Rydberg blockade on a king's graph with vacancies (9 atoms), at detuning Δ = 1

9 atoms sit on a square grid of spacing 1 (dots are empty):
  1  .  .  .
  2  .  3  4
  .  5  6  .
  7  .  8  9
A radius of 1.6 blockades 12 pairs: 1–2, 2–5, 3–4, 3–5, 3–6, 4–6, 5–6, 5–7, 5–8, 6–8, 6–9, 8–9. No such pair may be doubly excited. In units of half the Rabi frequency, H = −Σ σˣᵢ − Δk on the allowed configurations, where k counts excited atoms and Δ = 1. Bound the lowest energy E₀.

Bounds, including those on Hψ/ψ, ⟨k⟩ and the cliques' levels, are rounded outwards (lower ones down, upper ones up). Widths come from the printed bounds.

Keeping the blockade only inside the cliques {1,2}, {3,4,6}, {5,7}, {8,9} enlarges the space, which can only lower the energy. Each clique is then a superatom whose drive grows as √size, with lowest level −(1 + √(1 + 4×3))/2 > −2.303 and −(1 + √(1 + 4×2))/2 = −2, so E₀ ≥ −2.303 − 3×2 = −8.303.

Off-diagonal elements are ≤ 0, so E₀ ≥ min Hψ/ψ for any ψ > 0 (Barta). The N(k) configurations with k excitations leave at most F(k) atoms free to be excited. Take ψ = 0.87ᵏ. Then Hψ/ψ (last column) is lowest for an excited set that leaves the most free:
k | N | such a set | its free atoms | F | −k/0.87 − k − 0.87F ≥
0 | 1 | {} | {1…9} | 9 | −7.83
1 | 9 | {1} | {3…9} | 7 | −8.24
2 | 24 | {1,7} | {3,4,6,8,9} | 5 | −8.65
3 | 25 | {1,3,7} | {8,9} | 2 | −8.19
4 | 9 | {1,3,7,8} | {} | 0 | −8.6
So this ψ gives E₀ ≥ −8.65. From above, ψ = 1.1ᵏ weights the rows by N×1.21ᵏ ≈ 1, 10.9, 35.1, 44.3, 19.3. The unrounded weights give ⟨k⟩ ≥ 2.632, so E₀ ≤ −(1 + 2/1.1)⟨k⟩ ≤ −7.41.

Now let ψ be any function of k. Barta gives E₀ ≥ −8.41 if every ratio r(k) = ψ(k+1)/ψ(k) has F(k)r(k) ≤ 8.41 − k − k/r(k−1). Rounding each down:
  r(0) = 8.41/9 → 0.934
  r(1) = (8.41 − 1 − 1/0.934)/7 → 0.905
  r(2) = (8.41 − 2 − 2/0.905)/5 → 0.84
  r(3) = (8.41 − 3 − 3/0.84)/2 → 0.919
and finally 8.41 − 4 − 4/0.919 ≈ 0.057 ≥ 0. This is a tridiagonal eigenproblem with squared off-diagonals (k+1)F(k) = 9, 14, 15, 8. Rayleigh's upper bound replaces F(k) by its mean (k+1)N(k+1)/N(k), giving 9, 2²×24/9 ≈ 10.7, 3²×25/24 ≈ 9.38, 4²×9/25 ≈ 5.76.

Or each excited atom brings its own factor:
atoms | neighbours | factor | true occupation ≈
1 | 1: {2} | 1 | 0.37
7 | 7: {5} | 1.01 | 0.67
2 | 2: {1,5} | 1 | 0.29
4, 9 | 4: {3,6} | 0.96 | 0.35
3, 8 | 3: {4,5,6} | 0.94 | 0.28
5 | 5: {2,3,6,7,8} | 0.97 | 0.03
6 | 6: {3,4,5,8,9} | 0.32 | 0.01
Of the 68 configurations, none is worse than the first of these three:
  {3,7,8} excited, {1,2} free: −3 − 2/0.94 − 1/1.01 − 2×1 ≥ −8.118
  {2,3,7,8} excited, none free: −4 − 1/1 − 2/0.94 − 1/1.01 ≥ −8.118
  {1,3,7,8} excited, none free: −4 − 1/1 − 2/0.94 − 1/1.01 ≥ −8.118
So E₀ ≥ −8.118, against −8.65 with one factor.

Barta's and Rayleigh's bounds, each optimized separately, with parameters counted after symmetry and widths relative to the 3.7075 that driving provably gains below −4:
  ψ(k), from the two tridiagonal eigenvalues (4 parameters): [−8.4001, −7.4367], 26%
  a factor per excited atom (7 parameters): [−8.1106, −7.6981], 11%
  × a function of k (10 parameters): [−8.0478, −7.6989], 9.4%
  × a factor per free atom (14 parameters): [−7.8095, −7.7066], 2.8%
  × pair factors at distance 2 in the blockade graph (22 parameters): [−7.7530, −7.7070], 1.2%
  eigenvector (all 68 configurations): [−7.7076, −7.7075]

Eigenvectors also give E₀ ≥ −7.0669 at Δ = 0.75 and −8.3907 at 1.25. By concavity in Δ, the ground state's ⟨k⟩ lies between 4(7.7075 − 7.0669) = 2.5624 and 4(8.3907 − 7.7075) = 2.7328.